The transverse-field Ising model on a 9-site fragment of the face-centred cubic lattice, at Γ = 1.5

With Pauli matrices on 9 sites, H = C − Γ Σ Xᵢ and C = Σ J ZᵢZⱼ over 12 bonds:
J = 2 on 2–5, 5–9
J = 1 on 1–4, 2–4, 3–6, 4–5, 4–6, 4–9, 5–8
J = −1 on 1–3, 3–4, 3–7
Bound the lowest energy E₀.

Bounds are rounded outwards (lower ones down, upper ones up), and the values g(b) are rounded down before they are summed. Errors come from the printed bounds.

C is least, −10, in 4 configurations, such as {3,4,5,7} down, which frustrates 1–3, 4–5. So −10 − 9×1.5 = −23.5 ≤ E₀ ≤ −13.5, the energy with every X = 1. Give each site half of its bonds' energy, of size at most ½Σ|J|. Xᵢ anticommutes with that, so E₀ ≥ −2×√(1.5² + 0.5²) − 2×√(1.5² + 1²) − 2×√(1.5² + 1.5²) − √(1.5² + 2²) − 2×√(1.5² + 3²) ≥ −20.219. That ignores frustration. Sharing out only 0.9C, and bounding the rest by C's minimum, E₀ ≥ −0.1×10 − 2×√(1.5² + 0.45²) − 2×√(1.5² + 0.9²) − 2×√(1.5² + 1.35²) − √(1.5² + 1.8²) − 2×√(1.5² + 2.7²) ≥ −20.188.

No off-diagonal element is positive, so E₀ ≥ min Hψ/ψ over configurations, for any ψ > 0 (Barta). Take ψ = r^(C/2) with r = 0.78. If flipping site i raises C by 2bᵢ, then Hψ/ψ = Σ g(bᵢ) with g(b) = −b/2 − 1.5×0.78ᵇ, which is at least −3.338 at b = 6, −2.556 at 4, −2.212 at 3, −1.913 at 2, −1.67 at 1, −1.5 at 0, −1.424 at −1, −1.466 at −2, −1.661 at −3, −2.053 at −4, −3.661 at −6. The worst configuration at each value of C:
C | configurations | down spins of the worst | Hψ/ψ
−10 | 4 | {3,4,5,7} | 2g(4) + 2g(3) + 2g(2) + 2g(1) + g(0) ≥ −18.202
−8 | 16 | {3,4,5} | 2g(4) + 2g(3) + g(2) + g(1) + 2g(0) + g(−1) ≥ −17.543
−6 | 36 | {4,5,7} | g(4) + 2g(3) + 2g(2) + g(1) + g(0) + g(−1) + g(−2) ≥ −16.866
−4 | 68 | {3,4,5,6} | g(4) + 2g(3) + g(2) + g(1) + g(0) + g(−1) + 2g(−2) ≥ −16.419
−2 | 96 | {3,4,7} | g(6) + 2g(2) + g(1) + g(0) + 3g(−1) + g(−4) ≥ −16.659
0 | 96 | {3,5} | g(6) + 3g(1) + g(0) + g(−1) + 2g(−2) + g(−4) ≥ −16.257
2 | 80 | {6,8} | g(4) + g(2) + 2g(1) + g(0) + g(−2) + 2g(−3) + g(−4) ≥ −16.15
4 | 56 | {6} | g(4) + g(2) + g(1) + g(0) + g(−1) + g(−2) + 2g(−3) + g(−6) ≥ −17.512
6 | 28 | {1,3,7} | 2g(2) + g(1) + g(0) + g(−1) + 2g(−3) + g(−4) + g(−6) ≥ −17.456
8 | 16 | {} | g(2) + g(1) + g(0) + g(−1) + g(−2) + 2g(−3) + g(−4) + g(−6) ≥ −17.009
10 | 12 | {3,7} | g(1) + 2g(0) + g(−1) + g(−2) + 2g(−3) + 2g(−6) ≥ −18.204
12 | 4 | {3} | g(0) + 2g(−1) + 2g(−2) + 2g(−3) + 2g(−6) ≥ −17.924
So Barta's bound is E₀ ≥ −18.204.

The eigenvector certifies −16.24681 ≤ E₀ ≤ −16.24680. It has mean X ≈ 0.80, and weight ≈ 0.18 on the 4 minima of C. Optimized Barta and Rayleigh bounds, with sizes counted after symmetry, and errors from that upper end relative to the 2.7468 that it gains below −13.5:
  log ψ ∝ C (1 parameter): −18.200 (71%) and −16.101 (5.3%)
  a weight per bond (10 parameters): −17.367 (41%) and −16.156 (3.3%)
  + ZᵢZⱼ at distance 2 (23 parameters): −16.457 (7.7%) and −16.2419 (0.18%)
  + all ZᵢZⱼ (29 parameters): −16.429 (6.6%) and −16.2430 (0.14%)
  + any function of each bᵢ (38 parameters): −16.359 (4.1%) and −16.2443 (0.091%)
Minimizing ⟨H⟩ subject only to ⟨O†O⟩ ≥ 0 needs no enumeration. It gives −16.532 (10%; 95 moments) with O spanned by 1 and single Paulis, −16.532 (10%; 180 moments) with bond ZZ too and −16.2545 (0.28%; 869 moments, 0.3 s) with all bond strings.

The two simple lower bounds at other fields, each retuned, with wC shared out among the sites and the rest bounded by C's minimum:
Γ | w | anticommutation ≥ | r | Barta ≥ | E₀ ≤
0.25 | 0.15 | −11.70 | 0.561 | −10.83 | −10.37
1 | 0.6 | −16.80 | 0.727 | −14.84 | −13.07
3 | 1 | −31.21 | 0.8637 | −29.87 | −28.39
10 | 1 | −91.43 | 0.9526 | −90.96 | −90.43